8 repelling beads joined by 10 springs

Classical beads a to h move in three dimensions. Each of the springs ab, bc, bf, bg, cd, ce, de, ef, eh, fg has the energy r²/2, and each of the 28 pairs of beads adds 1/r³, r being their distance. Springs can cross. Enclose the lowest energy E₀.

Bounds are rounded outwards (lower ones down, upper ones up), the best c down, and energies in other dimensions up. Gaps come from the printed bounds.

For any w > 0, 1/r³ ≥ m(w) − wr²/2 with m = (5/2)(w/3)^(3/5), and equality at w = 3/r⁵. Giving each pair a weight w leaves Σ m(w) plus a quadratic form in the positions, with the matrix Ω = L − L(w), where L is the springs' graph Laplacian and L(w) that of the weights. So Ω ⪰ 0 proves E₀ ≥ Σ m(w).

Equal weights. The degrees are 1, 4, 3, 2, 4, 3, 2, 1, and det(λ − L) = λ(λ² − 4λ + 2)(λ² − 6λ + 6)(λ³ − 10λ² + 28λ − 20). Its lowest nonzero root, 0.5858, must cover the eigenvalue 8w of L(w), so w = 0.07322 (rounded down) and E₀ ≥ 7.54.

Paths. There are 10, 12, 5, 1 pairs at graph distances D = 1, 2, 3, 4. Try w = c/D⁵. By Cauchy–Schwarz a pair's r² is at most D times the sum of r² along a shortest path, so it loads each spring there by c/D⁴, shared equally among such paths. The loads, divided by c, are
bc ef: 1 + 4/16 + (5/2)/81 + (1/2)/256 = 1.2828
ab eh: 1 + 3/16 + 2/81 + 1/256 = 1.2161
bf ce: 1 + 2/16 + 1/81 + (1/2)/256 = 1.1393
bg de: 1 + 2/16 + (1/2)/81 = 1.1312
cd fg: 1 + 1/16 + (3/2)/81 = 1.081
Loads up to 1 keep Ω ⪰ 0, so c ≈ 0.7795. The unrounded c gives m ≈ 1.1137, 0.1392, 0.0412, 0.0174 and E₀ ≥ 13.03. Testing Ω directly allows c = 0.8493, for 13.71.

Free weights. E is convex in the Gram matrix of the beads, so its minimum in 7 dimensions is easy to find, and its unrounded distances give the best w, here rounded down.
pairs | D | r | w | m
ab eh | 1 | 1.319 | 0.75 | 1.08819
bc ef | 1 | 1.357 | 0.651 | 0.99958
bf ce | 1 | 1.308 | 0.783 | 1.11667
bg de | 1 | 1.298 | 0.815 | 1.14383
cd fg | 1 | 1.253 | 0.971 | 1.27057
ac fh | 2 | 2.235 | 0.0538 | 0.22394
af ch | 2 | 2.611 | 0.0247 | 0.14037
ag dh | 2 | 2.138 | 0.0671 | 0.25568
bd eg | 2 | 2.575 | 0.0265 | 0.14642
be | 2 | 2.046 | 0.0836 | 0.29174
cf | 2 | 1.709 | 0.205 | 0.49971
cg df | 2 | 2.472 | 0.0325 | 0.16550
ad gh | 3 | 3.464 | 0.00601 | 0.06012
ae bh | 3 | 3.271 | 0.008 | 0.07137
dg | 3 | 3.527 | 0.00549 | 0.05694
ah | 4 | 4.550 | 0.00153 | 0.02645
Ω has the diagonal 0.089, 0.883, 0.279, 0.076, 0.883, 0.279, 0.076, 0.089, and exact elimination finds only the positive pivots 0.09, 0.180, 0.03, 0.06, 0.01, 0.04, 0.0005. So E₀ ≥ 14.2393. Weights of 14 digits (<0.01 s) give 14.245609, and with the best of 150 descents in 3D,
14.245609 ≤ E₀ ≤ 14.245610.

Relative to the upper bound, the gap is 47% with equal weights, 8.5% with paths, 3.8% with the best c and under 0.0001% with free weights. The relaxed optimum spans 2 dimensions (numerically), with Σx² = 14.6, 5.49 along its principal axes. In a ground state the form ½ Σ Ω_ij x_i·x_j of the 14-digit weights can't exceed their gap, 1×10⁻⁶. Past its lowest 3, the eigenvalues of that Ω exceed 0.0064, so the squared distances from a plane sum to at most 0.0004. In 1D the best found is 21.640.